Moment hierarchy for the spin-1/2 Heisenberg model on the stacked triangular lattice, J = (1, 0.2)

Spins 1/2 sit on the infinite stacked triangular lattice (identical layers directly above each other). Its 3D cell has one site (A), and A(1,0,0) is A shifted by (1,0,0) cells. Each cell's four bonds form two symmetry classes:
class 1, J₁ = 1: A–A(1,0,0), A–A(0,1,0), A–A(1,−1,0) (in a layer, making sheets)
class 2, J₂ = 0.2: A–A(0,0,1) (between layers, making chains)
H = Σ J Sᵢ·Sⱼ counts each bond once, with ħ = 1. Bound the ground-state energy per site, e.

Bounds and proved ranges are rounded outwards (lower ends down, upper ends up), and a tiny safety margin can shift even round values. Gaps and percentages come from the printed numbers.

Let c₁, c₂ be the means of ⟨S·S⟩ over each class. Then e = 3c₁ + 0.2 c₂. Squares give a first bound. Their four-spin terms cancel by S×S = iS, and an unbonded pair is given its extreme S·S.
Let S be A's spin, and L₁ the sum over A(1,0,0), A(−1,0,0), A(0,1,0), A(0,−1,0), A(1,−1,0), A(−1,1,0) and L₂ the sum over A(0,0,1), A(0,0,−1). For U = −3.1 S − 0.5 L₁ − 0.1 L₂ + iS×(L₁ + 0.2 L₂) and V = 1.6 + S·(L₁ + 0.2 L₂),
  0 ≤ U†·U + V² = 9.7675 + 10.5 S·L₁ + 2.42 S·L₂ + L₁² + 0.4 L₁·L₂ + 0.04 L₂².
On average S·L₁ = 6c₁, S·L₂ = 2c₂, L₁² ≤ 9 + 12c₁, L₁·L₂ ≤ 3 and L₂² ≤ 2, so 75c₁ + 4.84 c₂ ≥ −20.0475.
Multiplying by 0.04 gives e ≥ −0.8019 + R, with the remainder R = 0.0064 c₂. Since c₂ ≥ −3/4, R ≥ −0.0048. So e ≥ −0.8067.

Any state bounds e from above. These repeat a unit along the given cell vectors, perhaps with commuting or disjoint gates on top, so that interval arithmetic can evaluate them on the infinite lattice.
optimized unit | repeated by | e ≤
six unentangled spins | (2,−1,0) (1,1,0) (0,0,2) | −0.425 + 10⁻⁶
six spins with 24 commuting gates exp(−iθSᶻSᶻ), one a bond, in local axes | (2,−1,0) (1,1,0) (0,0,2) | −0.5416
one 12-site cluster | (2,0,1) (2,−2,−1) (0,2,−1) | −0.5074
one 12-site cluster joined by two 4-site gates | (2,0,1) (2,−2,−1) (0,2,−1) | −0.5361

The matrix ⟨P†Q⟩ over any list of operators is positive semidefinite in every state. A ground state averaged over symmetries keeps its energy, so entries can be equated under translations and 24 point operations, and many vanish or coincide by spin symmetries and time reversal. Optimizing over the remaining entries, or moments, is a semidefinite program, whose dual certificate is verified in interval arithmetic. The list is centred on A, with 1 included, and reach is the sum of an operator's sites' distances from the centre, in bonds. For example, with A, A(1,0,0), A(0,0,1) as sites 0 to 2, the matrix's real part, summed over components, includes
P \ Q | S₀ | S₁ | S₂ | iS₀×S₁ | iS₀×S₂
S₀ | 3/4 | c₁ | c₂ | −c₁ | −c₂
S₁ | c₁ | 3/4 | ⟨S₁·S₂⟩ | c₁ | 0
S₂ | c₂ | ⟨S₁·S₂⟩ | 3/4 | 0 | c₂
iS₀×S₁ | −c₁ | c₁ | 0 | 3/8 − (1/2)c₁ | (1/2)⟨S₁·S₂⟩
iS₀×S₂ | −c₂ | 0 | c₂ | (1/2)⟨S₁·S₂⟩ | 3/8 − (1/2)c₂

rung | operators added (how many) | moments | e ≥ | relative gap to −0.5416 | uncertified c₁, c₂ | seconds
1 | Sᵢ to reach 1 (9) | 6 | −1.2751 | 135% | −0.375, −0.750 | <0.1
2 | Sᵢ to reach 2 (35) | 21 | −1.2751 | 135% | −0.375, −0.750 | <0.1
3 | Sᵢ·Sⱼ on bonds to reach 5 (198) | 207 | −0.8528 | 57% | −0.250, −0.514 | 0.6
4 | Sᵢ×Sⱼ on bonds to reach 4 (82) | 345 | −0.6632 | 22% | −0.208, −0.196 | 0.9
5 | rank-2 SᵢSⱼ on bonds to reach 5 (198) | 569 | −0.6632 | 22% | −0.208, −0.196 | 2
6 | products of spins two steps apart to reach 2 (144) | 1307 | −0.6438 | 19% | −0.203, −0.179 | 5
7 | three-spin products to reach 2 (112) | 1307 | −0.6306 | 16% | −0.198, −0.183 | 5
8 | three-spin products to reach 3 (312) | 1495 | −0.6229 | 15% | −0.196, −0.180 | 9
Rank 2 is the symmetric traceless part of the tensor product, and pairs two steps apart get all three products. Three-spin products live on connected triples, as Sᵢ(Sⱼ·Sₖ) and Sᵢ·(Sⱼ×Sₖ). The levels of a two-arm star require 2c₂ ≥ −1, but rungs 1, 2 and 3 have −1.500, −1.500 and −1.028. Rung 4 has −0.392.

Starting from rung 7's −0.6306, each group of operators is either dropped or extended by one shell, and the extensions' gains were used to choose rung 8:
operators | e ≥ if dropped | next reach (how many) | moments | e ≥ if extended
Sᵢ | −0.6381 | 3 (91) | 1461 | −0.6273
Sᵢ·Sⱼ on bonds | −0.6350 | 6 (252) | 1409 | −0.6301
Sᵢ×Sⱼ on bonds | −0.6376 | 5 (198) | 1307 | −0.6268
rank-2 SᵢSⱼ on bonds | −0.6306 | 6 (252) | 1604 | −0.6306
products of spins two steps apart | −0.6412 | 3 (288) | 1729 | −0.6282
three-spin products | −0.6438 | 3 (312) | 1495 | −0.6229
Dropping three-spin products costs most, 0.0132 or 15% of that rung's gap. Of the extensions that were run, that of three-spin products gains most, 0.0077 or 8.7% of that rung's gap. Adding Sᵢ·Sⱼ on bonds gained 0.4223 at first, but only 0.0044 of that is lost by dropping them now.

Rung 8 raises the −0.8067 worked out above to −0.6229, with a separate certificate that isn't printed. So −0.6229 ≤ e ≤ −0.5416, which is 0.1166 to 0.1979 below the unentangled state's −0.425. Diagonalizing 12 sites with periods (2,0,1) (2,−2,−1) (0,2,−1) gives an uncertified −0.6265, which the lower bound rules out for the infinite lattice. Minimizing and maximizing a mean under rung 7 and e ≤ −0.5416 bounds it too.
symmetry-averaged mean | rung 8, uncertified | best trial state | proved range
c₁ | −0.196 | −0.166 | −0.202 to −0.154
c₂ | −0.180 | −0.216 | −0.386 to 0.202
S·S on A–A(1,0,1) (2 steps) | 0.087 | not run | −0.121 to 0.137
S·S on A–A(1,1,0) (2 steps) | 0.180 | not run | ≥ −0.056
S·S on A–A(1,1,1) (3 steps) | −0.191 | not run | ≥ −0.332
S·S on A–A(2,0,1) (3 steps) | 0.095 | not run | ≥ −0.297
S·S on A–A(1,1,2) (4 steps) | 0.211 | not run | not run

At other values of J₂, rung 7 and a state with commuting gates, its repeating unit and angles chosen afresh for each row, give these bounds, beside the rung's uncertified means:
J₂ | e ≥ | e ≤ | relative gap | c₁ | c₂ | S·S on A–A(1,0,1)
−0.4 | −0.6639 | −0.5791 | 15% | −0.20 | 0.19 | −0.11
−0.2 | −0.6289 | −0.5394 | 17% | −0.20 | 0.16 | −0.09
0.4 | −0.6746 | −0.5879 | 15% | −0.19 | −0.25 | 0.11
0.6 | −0.7292 | −0.6398 | 14% | −0.18 | −0.29 | 0.11
1 | −0.8584 | −0.7573 | 13% | −0.17 | −0.35 | 0.12